Inner projections for two particles on a 3-sphere, with van der Waals repulsion

Two spin-½ fermions on the surface of a 3-sphere in ℝ⁴ have H = −½(∇₁² + ∇₂²) + V, with V = 2/r⁶ along the chord r, for unit radius. E is the lowest level of symmetry ¹P°, whose states are functions of r times z₁ + z₂.

Bounds are rounded outwards (lower ones down, upper ones up). Gaps come from the printed numbers.

Write the state as f(r) times the free state with orbital momenta 0 and 1. On f, H = 3/2 + K + V, and means ⟨…⟩ have the weight r²(4 − r²)^(3/2) on [0, 2]. Here Krᵏ = ¼k(k + 6) rᵏ − k(k + 1) rᵏ⁻², so Kr = −2/r + (7/4)r and Kr² = −6 + 4r². Its levels are 0, 4, 10, … ⟨Krᵏ⟩ = 0 and ⟨r⟩ = μ = (128/35)/π ≈ 1.164105 give ⟨r⁻¹⟩ = (7/8)μ, ⟨r²⟩ = 3/2, ⟨r³⟩ = (16/9)μ, ⟨r⁴⟩ = 3, ⟨r⁵⟩ = (128/33)μ, ⟨r⁶⟩ = 7, ⟨r⁷⟩ = (4096/429)μ, ⟨r⁸⟩ = 18, ⟨r⁹⟩ = (32768/1287)μ and ⟨r¹⁰⟩ = 99/2.

Schwarz's inequality gives V ≥ |g⟩⟨g|/⟨g²/V⟩ for any g. Choosing g = (K − ε)f makes this weaker repulsion solvable: it lifts as many of K's levels above ε as the quadratic form G = ⟨fg⟩ + ⟨g²/V⟩ has negative directions. Try f = 1, with Kf = 0 and 1/V = r⁶/2:
⟨r⁶f²⟩ = ⟨r⁶⟩ = 7.
So G = (7/2)ε² − ε, negative from 0 to 0.286. Hence E − 3/2 ≥ 0.285.

At ε = 1.41, one level must be lifted:
f = 1 − 2.3r + 0.15r²
g = 4.6/r − 2.31 − 0.782r + 0.3885r²
⟨fg⟩ ≈ ⟨4.6/r − 12.89 + 5.221r + 1.8406r² − 1.01085r³ + 0.058275r⁴⟩ ≈ −1.2829
⟨g²/V⟩ ≈ ⟨10.58r⁴ − 10.626r⁵ − 0.92915r⁶ + 3.59352r⁷ − 0.591673r⁸ − 0.303807r⁹ + 0.0754661r¹⁰⟩ ≈ 1.2778.
G ≈ −0.0051 < 0, so E − 3/2 ≥ 1.41. Bazley's projection on 1, 2, 4, 8 and 16 of K's eigenfunctions gives 0.285, 0.906, 1.491, 1.515 and 1.52510.

Building f from the first n of 1, r, r², …, with Rayleigh–Ritz in r², r³, r⁴, …, encloses E − 3/2. Gaps are relative to V's shift of this level, about 1.53.
n | lower | upper | gap | time
2 | 1.37 | 1.82 | 29% | 10 ms
3 | 1.41 | 1.59 | 12% | 10 ms
4 | 1.45 | 1.58 | 8.5% | 20 ms
6 | 1.515 | 1.532 | 1.1% | 30 ms
8 | 1.5231 | 1.5287 | 0.37% | 40 ms
12 | 1.52518 | 1.52547 | 0.019% | 70 ms
16 | 1.525288 | 1.525314 | 0.0017% | 0.12 s
24 | 1.52530107 | 1.52530142 | 2.3×10⁻⁵% | 0.26 s
So 3.02530107 ≤ E ≤ 3.02530142.